Which excitation classes a density-matrix bound needs: hydroxylamine (H₂NOH), (6e, 6o)

The model geometry is Cs, with these bond lengths in Å: N–O 1.41; N–H1, N–H2 1.02; O–H3 0.96. Angles: H1–N–O 105°, H3–O–N 104°. Dihedral: H1–N–O–H3 124°. H is the Coulomb Hamiltonian of 6 electrons in the 6 natural orbitals of a ¹A′ CASSCF/cc-pVDZ solution, with 6 inner orbitals (5 a′, 1 a″) kept full. This finite model is defined by its integrals in double precision, and its lower bounds say nothing about the continuum.

Orbitals (Cs labels; main atomic weights):
1 (a′): σ(N–H); N 2p 52%, H1/H2 1s 33%
2 (a″): σ(N–H); N 2p 59%, H1/H2 1s 40%
3 (a′): σ(N–O); O 2p 55%, N 2p 39%
4 (a′): σ*(N–O); N 2p 41%, O 2p 36%
5 (a′): σ*(N–H); H1/H2 1s 52%, N 2p 22%, non-valence 11%
6 (a″): σ*(N–H); H1/H2 1s 57%, N 2p 35%

The determinant Φ with occupations |222000⟩ lies at −130.9962 hartree. E is H's lowest singlet eigenvalue, in millihartree (mEh) from there, and −E will be called the correlation energy. If operators are sorted by whether each index is filled or empty in Φ, which classes tighten the lower bound?

Energy bounds are rounded outwards (lower ones down, upper ones up). The gaps and percentages that follow come from the printed numbers.

⟨H⟩ is linear in the one- and two-electron density matrices (the moments), so its minimum under conditions that every state obeys is a lower bound, here certified in interval arithmetic. The minimizing moments are called the optimum. With annihilators a, occupations n = a†a and their total N, ⟨B†B⟩ ≥ 0 for any linear combination B of monomials aa (D), a†a† (Q) or a†a (G). For aaa (T1) or a†aa (T2), the three-electron terms cancel in ⟨B†B + BB†⟩ ≥ 0. The moments are spin-invariant, and obey the sum rules ⟨X(N − 6)⟩ = ⟨XS_z⟩ = 0 for X = 1 or a†a.

Full CI (95 ¹A′ functions) gives a state Ψ with the leading weights |222000⟩ 0.960, |220200⟩ 0.015, |112011⟩ 0.0075, |202002⟩ 0.0049, |022020⟩ 0.0041, |211101⟩ 0.0019 and occupations 1.979, 1.977, 1.964, 0.037, 0.022, 0.022. Ψ proves E ≤ −83.1600 and is numerically exact, so a lower bound's gap to that is its own slack. DQG gives E ≥ −87.79 in 0.2 s, a gap of 4.63 mEh, or 5.6% of the correlation energy.

Write o for an annihilator on the filled orbitals 1, 2 and 3, and v for one on the empty 4, 5 and 6. The column Φ has ⟨B†B⟩, or ⟨B†B + BB†⟩, in Φ for a monomial B on distinct spin orbitals. Moments are uncertified. Barring one class of monomials from the B of DQG gives:
class | monomials | Φ | E ≥ without it | factor on the gap
oo (D) | C(6,2) = 15 | 1 | −90.33 | ×1.55
ov (D) | 6×6 = 36 | 0 | −88.07 | ×1.06
vv (D) | C(6,2) = 15 | 0 | −90.33 | ×1.55
o†o† (Q) | C(6,2) = 15 | 0 | −90.08 | ×1.49
o†v† (Q) | 6×6 = 36 | 0 | −87.97 | ×1.04
v†v† (Q) | C(6,2) = 15 | 1 | −90.08 | ×1.49
o†o (G) | 6×6 = 36 | 0 | −94.83 | ×2.52
o†v (G) | 6×6 = 36 | 0 | −341 | ×55.7
v†o (G) | 6×6 = 36 | 1 | −340 | ×55.5
v†v (G) | 6×6 = 36 | 0 | −95.09 | ×2.58

Without vv, the optimum violates D, for example on orbitals 3 [σ(N–O)], 4 [σ*(N–O)] and 5 [σ*(N–H)]. Take B₁ = a₃↓a₃↑, B₂ = a₄↓a₄↑ and B₃ = a₅↓a₅↑.
rounded mean of | Ψ | optimum
B₁†B₁ = n₃↑n₃↓ | 0.980 | 0.979
B₂†B₂ = n₄↑n₄↓ | 0.016 | 0.017
B₃†B₃ = n₅↑n₅↓ | 0.006 | 0.005
B₁†B₂ = a†₃↑a†₃↓a₄↓a₄↑ | −0.123 | −0.129
B₁†B₃ = a†₃↑a†₃↓a₅↓a₅↑ | −0.006 | −0.019
B₂†B₃ = a†₄↑a†₄↓a₅↓a₅↑ | 0.002 | −0.007
For B = B₁ + 5B₂ + 4B₃, the last column gives ⟨B†B⟩ = 0.979 + 25×0.017 + 16×0.005 − 10×0.129 − 8×0.019 − 40×0.007 = −0.238, against 0.278 in Ψ.

Without v†v†, the optimum violates Q, for example on orbitals 1 [σ(N–H)], 3 [σ(N–O)] and 4 [σ*(N–O)]. Take B₁ = a†₄↑a†₄↓, B₂ = a†₃↑a†₃↓ and B₃ = a†₁↑a†₁↓.
rounded mean of | Ψ | optimum
B₁†B₁ = (1−n₄↑)(1−n₄↓) = 1 − n₄↑ − n₄↓ + n₄↑n₄↓ | 0.979 | 0.979
B₂†B₂ = (1−n₃↑)(1−n₃↓) = 1 − n₃↑ − n₃↓ + n₃↑n₃↓ | 0.016 | 0.017
B₃†B₃ = (1−n₁↑)(1−n₁↓) = 1 − n₁↑ − n₁↓ + n₁↑n₁↓ | 0.005 | 0.004
B₁†B₂ = a₄↓a₄↑a†₃↑a†₃↓ = a†₃↑a†₃↓a₄↓a₄↑ | −0.123 | −0.128
B₁†B₃ = a₄↓a₄↑a†₁↑a†₁↓ = a†₁↑a†₁↓a₄↓a₄↑ | −0.013 | −0.038
B₂†B₃ = a₃↓a₃↑a†₁↑a†₁↓ = a†₁↑a†₁↓a₃↓a₃↑ | 0.002 | −0.006
For B = B₁ + 4B₂ + 4B₃, the last column gives ⟨B†B⟩ = 0.979 + 16×0.017 + 16×0.004 − 8×0.128 − 8×0.038 − 32×0.006 = −0.205, against 0.291 in Ψ.

Without o†v, the optimum violates G, for example on orbitals 1, 2 [σ(N–H)], 3 [σ(N–O)], 4 [σ*(N–O)] and 5, 6 [σ*(N–H)]. Take B₁ = a†₆↑a₂↑, B₂ = a†₄↑a₃↑ and B₃ = a†₁↑a₅↑.
rounded mean of | Ψ | optimum
B₁†B₁ = n₂↑(1−n₆↑) = n₂↑ − n₂↑n₆↑ | 0.987 | 0.945
B₂†B₂ = n₃↑(1−n₄↑) = n₃↑ − n₃↑n₄↑ | 0.981 | 0.944
B₃†B₃ = (1−n₁↑)n₅↑ = n₅↑ − n₁↑n₅↑ | 0.008 | 0.055
B₁†B₂ = a†₂↑a₆↑a†₄↑a₃↑ = −a†₂↑a†₄↑a₆↑a₃↑ | −0.007 | −0.001
B₁†B₃ = a†₂↑a₆↑a†₁↑a₅↑ = a†₁↑a†₂↑a₆↑a₅↑ | −0.019 | −0.221
B₂†B₃ = a†₃↑a₄↑a†₁↑a₅↑ = −a†₁↑a†₃↑a₅↑a₄↑ | 0.015 | 0.228
For B = B₁ − B₂ + 3B₃, the last column gives ⟨B†B⟩ = 0.945 + 0.944 + 9×0.055 + 2×0.001 − 6×0.221 − 6×0.228 = −0.308, against 1.850 in Ψ.

Now add one three-index class to DQG. An eigenvalue is the least value of a condition's mean square over B with coefficients of norm 1, here at the DQG optimum (– if above −10⁻⁵).
class | monomials | Φ | eigenvalue | E ≥ | gap closed
ooo (T1) | C(6,3) = 20 | 1 | – | −87.79 | 0%
oov (T1) | C(6,2)×6 = 90 | 0 | −0.0023 | −84.996 | 60%
ovv (T1) | 6×C(6,2) = 90 | 0 | −0.0025 | −85.23 | 55%
vvv (T1) | C(6,3) = 20 | 1 | – | −87.79 | 0%
o†oo (T2) | 6×C(6,2) = 90 | 0 | – | −87.79 | 0%
o†ov (T2) | 6×6×6 = 216 | 0 | −0.0019 | −85.010 | 60%
o†vv (T2) | 6×C(6,2) = 90 | 1 | – | −87.79 | 0%
v†oo (T2) | 6×C(6,2) = 90 | 1 | – | −87.79 | 0%
v†ov (T2) | 6×6×6 = 216 | 0 | −0.0026 | −85.093 | 58%
v†vv (T2) | 6×C(6,2) = 90 | 0 | – | −87.79 | 0%

Within oov, the DQG optimum violates T1, for example on orbitals 1 [σ(N–H)], 3 [σ(N–O)], 4 [σ*(N–O)] and 5 [σ*(N–H)]. Take B₁ = a₅↑a₃↓a₃↑ and B₂ = a₄↑a₃↑a₁↓ (braces are anticommutators).
rounded mean of | Ψ | DQG
{B₁†, B₁} = n₃↑n₃↓n₅↑ + (1−n₃↑)(1−n₃↓)(1−n₅↑) = 1 − n₃↑ − n₃↓ − n₅↑ + n₃↑n₃↓ + n₃↑n₅↑ + n₃↓n₅↑ | 0.0246 | 0.0236
{B₂†, B₂} = n₁↓n₃↑n₄↑ + (1−n₁↓)(1−n₃↑)(1−n₄↑) | 0.0008 | −0.0001
{B₁†, B₂} = −[n₃↑ + (1−n₃↑)]a†₃↓a†₅↑a₄↑a₁↓ = −a†₃↓a†₅↑a₄↑a₁↓ | −0.0024 | −0.0044
The last column's −0.0001 for B₂ is already impossible, and the cross term makes it worse. For B = B₁ + 4B₂, ⟨B†B + BB†⟩ = 0.0236 − 16×0.0001 − 8×0.0044 = −0.0132, against 0.0182 in Ψ. Alone, this 2×2 block gives E ≥ −87.68, closing 2.4% of the gap.

Two classes in the same B also bring their cross terms. The best six of the 21 pairs within T1 or T2:
pair | their separate shares | E ≥ | gap closed
o†oo with v†ov | 0% and 58% | −84.522 | 71%
o†ov with v†vv | 60% and 0% | −84.555 | 70%
o†ov with v†ov | 60% and 58% | −84.562 | 70%
o†ov with v†oo | 60% and 0% | −84.595 | 69%
o†vv with v†ov | 0% and 58% | −84.600 | 69%
oov with vvv | 60% and 0% | −84.609 | 69%

Across o†oo and v†ov, the DQG optimum violates T2, for example on orbitals 1, 2 [σ(N–H)] and 5, 6 [σ*(N–H)]. Take B₁ = a†₁↓a₂↑a₁↑ and B₂ = a†₆↓a₅↑a₁↑.
rounded mean of | Ψ | DQG
{B₁†, B₁} = n₁↑(1−n₁↓)n₂↑ + (1−n₁↑)n₁↓(1−n₂↑) = n₁↓ − n₁↑n₁↓ + n₁↑n₂↑ − n₁↓n₂↑ | 0.0019 | 0.0012
{B₂†, B₂} = n₁↑n₅↑(1−n₆↓) + (1−n₁↑)(1−n₅↑)n₆↓ | 0.0021 | 0.0003
{B₁†, B₂} = [n₁↑ + (1−n₁↑)]a†₂↑a†₆↓a₅↑a₁↓ = a†₂↑a†₆↓a₅↑a₁↓ | 0.0010 | 0.0013
In the last column the cross term's size exceeds the Cauchy–Schwarz limit √(0.0012×0.0003) = 0.0006. For B = B₁ − B₂, ⟨B†B + BB†⟩ = 0.0012 + 0.0003 − 2×0.0013 = −0.0011, against 0.0020 in Ψ. Alone, this 2×2 block gains next to nothing.

Across o†ov and v†vv, the DQG optimum violates T2, for example on orbitals 2 [σ(N–H)], 3 [σ(N–O)], 4 [σ*(N–O)] and 6 [σ*(N–H)]. Take B₁ = a†₆↓a₄↓a₄↑ and B₂ = a†₂↑a₄↑a₃↑.
rounded mean of | Ψ | DQG
{B₁†, B₁} = n₄↑n₄↓(1−n₆↓) + (1−n₄↑)(1−n₄↓)n₆↓ = n₆↓ + n₄↑n₄↓ − n₄↑n₆↓ − n₄↓n₆↓ | 0.0250 | 0.0262
{B₂†, B₂} = (1−n₂↑)n₃↑n₄↑ + n₂↑(1−n₃↑)(1−n₄↑) | 0.0011 | −0.0001
{B₁†, B₂} = −[n₄↑ + (1−n₄↑)]a†₂↑a†₄↓a₆↓a₃↑ = −a†₂↑a†₄↓a₆↓a₃↑ | −0.0024 | −0.0041
The last column's −0.0001 for B₂ is already impossible, and the cross term makes it worse. For B = B₁ + 4B₂, ⟨B†B + BB†⟩ = 0.0262 − 16×0.0001 − 8×0.0041 = −0.0082, against 0.0234 in Ψ. Alone, this 2×2 block gives E ≥ −87.72, closing 1.5% of the gap.

From the best pair, classes are added according to the eigenvalue that they expose at the last optimum.
added | eigenvalue | spin-adapted operators | E ≥ | gap over −E | DQG gap closed | seconds
o†oo, v†ov | −0.0036 | 117 | −84.522 | 1.6% | 71% | 0.3
o†ov | −0.00057 | 198 | −84.270 | 1.3% | 76% | 0.5
o†vv | −0.00073 | 234 | −83.649 | 0.59% | 89% | 0.6
v†oo | −0.00016 | 270 | −83.430 | 0.32% | 94% | 0.6
v†vv | −0.00010 | 306 | −83.3064 | 0.18% | 97% | 0.8
ooo, oov, ovv, vvv | not calculated | 396 | −83.3061 | 0.18% | 97% | 1.0

With 30% of the operators, o†oo and v†ov bring 73% of what all of T1 and T2 bring.